The spin of six strongly repelling electrons on a seven-site cluster with 16 bonds

The seven sites have one orbital each, and the 16 bonds are 1–2–…–7, 1–3, 1–5, 1–6, 1–7, 2–5, 2–6, 2–7, 3–5, 3–6 and 4–7. The Hamiltonian is H = −Σ tᵢⱼhᵢⱼ + U Σ nᵢ↑nᵢ↓, where hᵢⱼ = Σσ (c†ᵢσ cⱼσ + h.c.) hops along a bond. The hopping tᵢⱼ is −2 on 3–5, and −1 on the other bonds.

This finite Hubbard model holds six electrons, and E(S) is its lowest energy with total spin S. Which spin does the ground state have at large U, and from which U on can that be proved?

Each U that suffices for the proof is rounded up, as are bounds marked ≤, and any U up to which a trial state wins is rounded down. Ratios and percentages come from the printed numbers.

The one-electron levels are −2.3297, −2, −1 (twice), 0.3853, 0.8798 and 5.0646. The fully polarized state fills the lowest six, for an energy of −5.0646 at any U. There is one hole, and the product of the matrix elements −t is positive around every loop, so Nagaoka's theorem puts that state among the lowest at U = ∞. Let T be the hopping, P project on states with no doubly occupied site, and Q = 1 − P. At U = ∞ only PTP is left.

S | multiplets in P | in Q | lowest of T | lowest of PTP
0 | 35 | 455 | −10.6594 | −3.7650
1 | 63 | 525 | −10.6594 | −4.5936
2 | 35 | 105 | −8.2741 | −4.8650
3 | 7 | 0 | −5.0646 | −5.0646

The septet wins at U = ∞, and since that state feels no repulsion, its energy E* ≈ −5.0646 is an upper bound at every U. For another spin, let γ be the height of PTP above E*, and κ the depth of T below E*, so that Q(H − E*)Q ≥ U − κ. With B = QTP, the Schur complement shows that this spin lies above E* once U > κ + ‖B(PTP − E*)⁻¹B†‖, and more crudely once U > κ + ‖B‖²/γ. For S = 2 the crude value is about 3.2095 + 26.876/0.1996. Keeping all of QHQ gives the exact U at which the spin passes E*. Each value is rounded up and verified (0.4 s in all), and covers every larger U.

S | κ | γ | ‖B‖² | U that suffices: crude | with the resolvent | with all of QHQ
0 | 5.5948 | 1.2996 | 39.000 | 35.7 | 17.2 | 9.43
1 | 5.5948 | 0.4710 | 36.455 | 83.0 | 25.2 | 17.9
2 | 3.2095 | 0.1996 | 26.876 | 138 | 32.5 | 27.8

So the ground state is a septet for every U ≥ 27.8. The crude test asks for 5.0 times that, and the resolvent for 1.17 times. Trial states show where full polarization fails. Moving the top electron to the lowest orbital with its spin reversed gains 3.2095, and costs U times the double occupancy Σ⟨nᵢ↑⟩⟨nᵢ↓⟩ = 3×0.7738×0.0751 + 2×0.6119×0.0945 + 0.8223×0.2593 + 0.6324×0.3265 ≈ 0.710. A Gutzwiller factor g on the doubly occupied amplitudes trades one for the other.

g | ⟨T⟩ − E* ≤ | double occupancy ≤ | beats E* for U <
1 | −3.2094 | 0.70962 | 4.52
0.7 | −3.0304 | 0.54493 | 5.56
0.5 | −2.5308 | 0.37925 | 6.67
0.3 | −1.4531 | 0.18029 | 8.05
0.2 | −0.6601 | 0.08905 | 7.41
0.1 | 0.2480 | 0.02386 | never

The best state with one reversed spin beats E* up to U = 27.7. The threshold for full polarization therefore lies between 27.7 and 27.8. The table's best Gutzwiller state gets to 29% of the latter. Uncertified values of E(S) − E*, for the spins that depend on U, are:

U | S = 0 | S = 1 | S = 2
1 | −4.353 | −4.609 | −2.547
2 | −3.360 | −3.746 | −1.992
5 | −1.382 | −1.857 | −0.981
10 | 0.064 | −0.369 | −0.389
20 | 0.650 | 0.049 | −0.079
50 | 1.036 | 0.299 | 0.089
100 | 1.167 | 0.384 | 0.144

Other electron numbers N < 7 go the same way.

N | E* | other S | κ | γ | ‖B‖² | U with the resolvent | with all of QHQ
2 | −4.3297 (S = 1) | 0 | 0.3297 | 0.5454 | 26.47 | 7.06 | 2.4
3 | −5.3297 (S = 3/2) | 1/2 | 1.3297 | 0.2397 | 29.05 | 23.2 | 18.3
4 | −6.3297 (S = 2) | 0 | 2.3297 | 0.4407 | 37.05 | 16.9 | 10.9
4 | the same | 1 | 1.3297 | 0.2672 | 29.50 | 21.1 | 16.1
5 | −6.4512 (S = 3/2) | 1/2 | 3.2082 | 0.2775 | 37.53 | 32.4 | 26.4
5 | the same | 5/2 | −0.5068 | 0.5068 | 0.00 | 0 | 0